Exactly solvable pieces for the SU(3) Heisenberg model on the Kekulé honeycomb lattice, J = (1, 1/4)

SU(3) spins, each with three colours, sit on the infinite Kekulé honeycomb lattice. Its 2D cell has six sites (A1 to A6), and A6(0,−1) is A6 shifted by (0,−1) cells. Each cell's nine bonds form two symmetry classes:
class 1, J₁ = 1: A1–A2, A1–A4, A2–A3, A3–A6, A4–A5, A5–A6 (making hexagons)
class 2, J₂ = 1/4: A1–A6(0,−1), A2–A5(1,−1), A3–A4(1,0) (making dimers)
H = Σ J Pᵢⱼ counts each bond once, and Pᵢⱼ swaps two sites' colours. Bound the ground-state energy per site, e.

Decimal bounds are rounded outwards (lower ones down, upper ones up). Gaps and percentages come from the printed numbers.

Let pₖ be the mean of ⟨P⟩ over class k. The classes have 1 and 1/2 bonds per site, so e = p₁ + (1/8)p₂. An operator inequality on a small piece, averaged over its symmetry copies, constrains p₁ and p₂ in any state. Minimizing e under such constraints gives a lower bound. A piece's sites are numbered as listed. The sum C of all swaps within a set equals Σ (column − row) over the boxes of its Young diagram, which has at most three rows, and subsets' diagrams combine by the Littlewood–Richardson rule. Diagrams are given by row lengths, in the order of the C terms.

Single bonds allow −1 ≤ p₁, p₂ ≤ 1, so e ≥ −9/8, with the optimum p = (−1, −1).

Stars.
(a) On the three-arm star {A1, A2, A4, A6(0,−1)}, P₁₂+P₁₃+P₁₄ = C(1…4) − C(2…4) has minimum −2, at [2,1,1] [2,1] (C = −2, 0), and next −1, at [3,1] [3] (C = 2, 3). Its bonds 1–2, 1–3 (class 1) and 1–4 (class 2) give 2p₁ + p₂ ≥ −2, which the last optimum's −3 violates.
By p₁ ≥ −1 and (a), e = (3/4)p₁ + (1/8)(2p₁ + p₂) ≥ −3/4 − 1/4 = −1, now at p = (−1, 0).

Trial states give upper bounds.
A group of n sites, antisymmetrized in n colours, has P = −1 inside. Between groups of n and m sites with s colours in common, ⟨P⟩ = s/(nm).
Colour {A1, A2} with 1,2, {A3, A6} with 2,3 and {A4, A5} with 1,3, and repeat in every cell. Then p₁ = (3 × (−1) + 3 × 1/4)/6 = −3/8 and p₂ = 1/4, so e ≤ −11/32 = −0.34375.
Colour {A1, A2, A3} with 1,2,3 and {A4, A5, A6} with 1,2,3, and repeat in every cell. Then p₁ = (4 × (−1) + 2 × 1/3)/6 = −5/9 and p₂ = 1/3, so e ≤ −37/72 < −0.5138.
Random colours have e = 3/8, and the second state gains 8/9 on that.

Each row keeps the pieces above it, except in the last column. Gaps run from the exact fractions above to the −37/72 of the second state, relative to that gain.
pieces added | inequalities kept for these pieces (the strongest for each left side) | e ≥ | gap | e ≥ from these and single bonds
single bonds | 4 | −1.1250 | 69% | −1.1250
stars | 3 | −1.0000 | 55% | −1.0000
Of the inequalities kept in all rows together, two aren't printed above, as no bound in the table needs them.

So −1.0000 ≤ e ≤ −0.5138. The second state leaves slack 4/9 in p₁ ≥ −1 and 11/9 in (a). Multiplied by 3/4 and 1/8, that is 69% and 31% of the gap of 35/72. With e ≤ −37/72, the inequalities above force p₁ ≤ −0.388. Separable pairs have p₁ ≥ 0, so there are entangled bonds in class 1.

With unweighted pieces alone, the bound depends on the number of colours as follows:
colours | inequalities that decide | e ≥
2 | 2p₁ ≥ −1 (two-arm star); 2p₁ + p₂ ≥ −1 (three-arm star) | −1/2
3 | p₁ ≥ −1 (bond); 2p₁ + p₂ ≥ −2 (three-arm star) | −1
4, 5, 6 or 8 | p₁ ≥ −1 (bond); p₂ ≥ −1 (bond) | −9/8